Error bounds on the quadrupole moment Θ_zz of krypton difluoride

Krypton difluoride, KrF₂, is linear, in the order F–Kr–F along z. It has F–Kr = 1.91 Å. Ĥ is the Coulomb Hamiltonian of 10 electrons (44 more are frozen) in 10 orbitals: 2πg⁴ 4πu⁴ 8σg² of Hartree–Fock (RHF) in cc-pVDZ, and the span of their 5 most occupied MP2 natural virtuals. Its rounded integrals define a finite-basis problem, not the continuum one. Energies are in mEh, with totals counted from E(RHF) = −2950.573 Eh. The Fock levels are 2πg −632 (100% on F), 4πu −571 (60% on F), 8σg −515 (97% on F), 6σu 96, 3πg 1189 and 5πu 1432. Percentages are uncertified weights of orbitals on sets of like atoms and, below, of vectors in excitations i → a of the RHF determinant (only the largest are listed).

ψ is the lowest of 2584 ¹Ag states (in D₂h), and A is the quadrupole moment Θ_zz, ½Σq(3z² − r²) over all charges q, about the centre of nuclear charge (in ea₀²). Operators are projected on these states. Enclose ⟨A⟩ in ψ from the means E, a and standard deviations σ, Δ of Ĥ, A in trial states φ: configuration interaction truncated by excitation rank. A sharp floor under the second level may be used. Bounds are rounded outwards. Widths are taken from the printed bounds; other table entries, intermediate steps and diagnostics use unrounded values.

As an exception, ratios quoted in the text come from the printed numbers. Bounds on sin θ and the margin after ± are rounded up, and the worst-case cos θ down.

The one-electron matrix of A has the rounded eigenvalues −12.86 (×2), −12.78, −12.24 (×2), −9.55 (×2), −7.31 (×2), −6.99, and the nuclei and frozen electrons add 95.35. Filling the unrounded ones from either end with 5 pairs gives A₋ = −30.7 ≤ A ≤ A₊ = 14. Shell by shell, RHF gives 95.348 (nuclei and frozen electrons) − 4×12.517 (2πg) − 4×7.368 (4πu) − 2×12.783 (8σg) ≈ −9.8. The determinant's Δ² = 4×1.01² (2πg → 3πg) + 4×0.535² (4πu → 5πu) ≈ 2.3², and its σ² = 555² is 26% 2πg 4πu → 3πg 5πu, 16% 2πg 8σg → 6σu 5πu and 16% 4πu 8σg → 6σu 3πg. The second ¹Ag level (71% 4πu² → 6σu²), rounded down, is β = 430. A verified Cholesky factorization of Ĥ − β plus a rank-one term proves that only ψ lies below it (this step needs the whole matrix, and is not timed below).

Write ψ = φ cos θ + χ sin θ, with χ ⊥ φ. Any admixture of levels above β adds to the spread of φ's energy, so (Temple, Eckart) tan θ ≤ σ/(β − E), which for CISD is 158.1/(430 + 111.0): at worst, sin θ = 0.2806 and cos θ = 0.9598. If B ⪰ 0 has mean b in φ, Cauchy–Schwarz gives ⟨B⟩ ≥ ⟨ψ|B|φ⟩²/b ≥ (b cos θ − Δ sin θ)²/b for a positive bracket (Weinhold). Here a = −9.37 and Δ = 2.918. For B = A + 30.7 the bracket is 21.33×0.9598 − 2.918×0.2806 = 19.65, so ⟨A⟩ ≥ −30.7 + 19.65²/21.33 ≈ −12.6. For B = 14 − A the bracket is 23.37×0.9598 − 2.918×0.2806 = 21.61, so ⟨A⟩ ≤ 14 − 21.61²/23.37 ≈ −5.9. Without Δ, the bound a ± (A₊ − A₋) sin θ = −9.37 ± 12.6 is 3.8 times as wide.

The same steps for each trial state, with the milliseconds taken to find it, give:
φ | dimension | ms | E | σ | a | Δ | sin θ ≤ | lower | upper
RHF | 1 | <0.1 | 0.0 | 555 | −9.75 | 2.28 | 0.791 | −24.9 | 7.2
CISD | 62 | 0.3 | −111.0 | 158 | −9.37 | 2.92 | 0.281 | −12.6 | −5.9
CISDT | 282 | 4 | −111.2 | 156 | −9.38 | 2.90 | 0.277 | −12.6 | −6.0
CISDTQ | 900 | 70 | −116.2 | 24.7 | −9.33 | 2.99 | 0.0453 | −9.64 | −9.00
CISDTQ5 | 1684 | 410 | −116.3 | 22.9 | −9.33 | 2.99 | 0.0419 | −9.62 | −9.03
CISDTQ56 | 2302 | 1300 | −116.3 | 2.18 | −9.325 | 2.99 | 0.00399 | −9.350 | −9.300

The RHF value, −9.754002, is first excluded by CISDTQ, and CISDTQ56 proves that correlation in this space raises ⟨A⟩ by 0.404 to 0.455 ea₀². ⟨A⟩ is negative, as CISD is the first to prove. The width at CISDTQ56 is 12% of 0.429, the distance from RHF's −9.754 to the uncertified true −9.325.

Diagonalization (uncertified) gives E₀ = −116.32 and ⟨A⟩ = −9.3249, and locates the slack. For some of the trial states, the table compares the bound on sin θ that an exact E₀ would allow with the true value, and then shows what the error χ is made of and how much it changes ⟨A⟩:
φ | E − E₀ | Eckart's √((E − E₀)/(β − E₀)) | true sin θ | χ | cosine of χ and (A − a)φ | linear term, sin 2θ ⟨χ, Aφ⟩ | ⟨A⟩ − a
CISD | 5.3 | 0.099 | 0.037 | 82% quadruples | 0.17 | 0.036 | 0.047
CISDT | 5.1 | 0.097 | 0.036 | 87% quadruples | 0.22 | 0.045 | 0.055
CISDTQ | 0.084 | 0.013 | 0.0035 | 77% 6-fold excitations | 0.017 | 0.00035 | 0.00044
CISDTQ5 | 0.069 | 0.012 | 0.0031 | 97% 6-fold excitations | 0.038 | 0.00070 | 0.00076
CISDTQ56 | 0.00048 | 0.00094 | 0.00022 | 74% 8-fold excitations | 0.0014 | 1.9×10⁻⁶ | 2.2×10⁻⁶

At CISDT, the bound on sin θ is 7.7 times the truth: it allows for an error only 546 above E₀, while the root-mean-square excitation is 4370. For CISDT, (A − a)φ is 48% singles and χ mainly quadruples, and taking the two as parallel overstates the linear term 4.5-fold.

With CISDTQ56's sin θ ≤ 0.00399, other observables are bounded too:
observable | range | RHF | a | Δ | lower | upper
occupation of 6σu, the number of electrons in that orbital | [0, 2] | 0 | 0.0791 | 0.376 | 0.0761 | 0.0822
kinetic energy, ½Σp² over the 10 active electrons (in Eh) | [19.5, 60.2] | 33.358 | 33.532 | 5.82 | 33.485 | 33.579

Varying F–Kr, with new orbitals, CISDTQ56 gives:
F–Kr | β − E | σ | sin θ ≤ | range | a | Δ | lower | upper
1.70 Å | 934 | 1.54 | 0.00166 | [−30.8, 15.9] | −7.682 | 2.81 | −7.692 | −7.672
1.91 Å | 546 | 2.18 | 0.00399 | [−30.7, 14] | −9.325 | 2.99 | −9.350 | −9.300
2.20 Å | 219 | 3.67 | 0.0168 | [−29.3, 9.7] | −9.32 | 4.58 | −9.49 | −9.16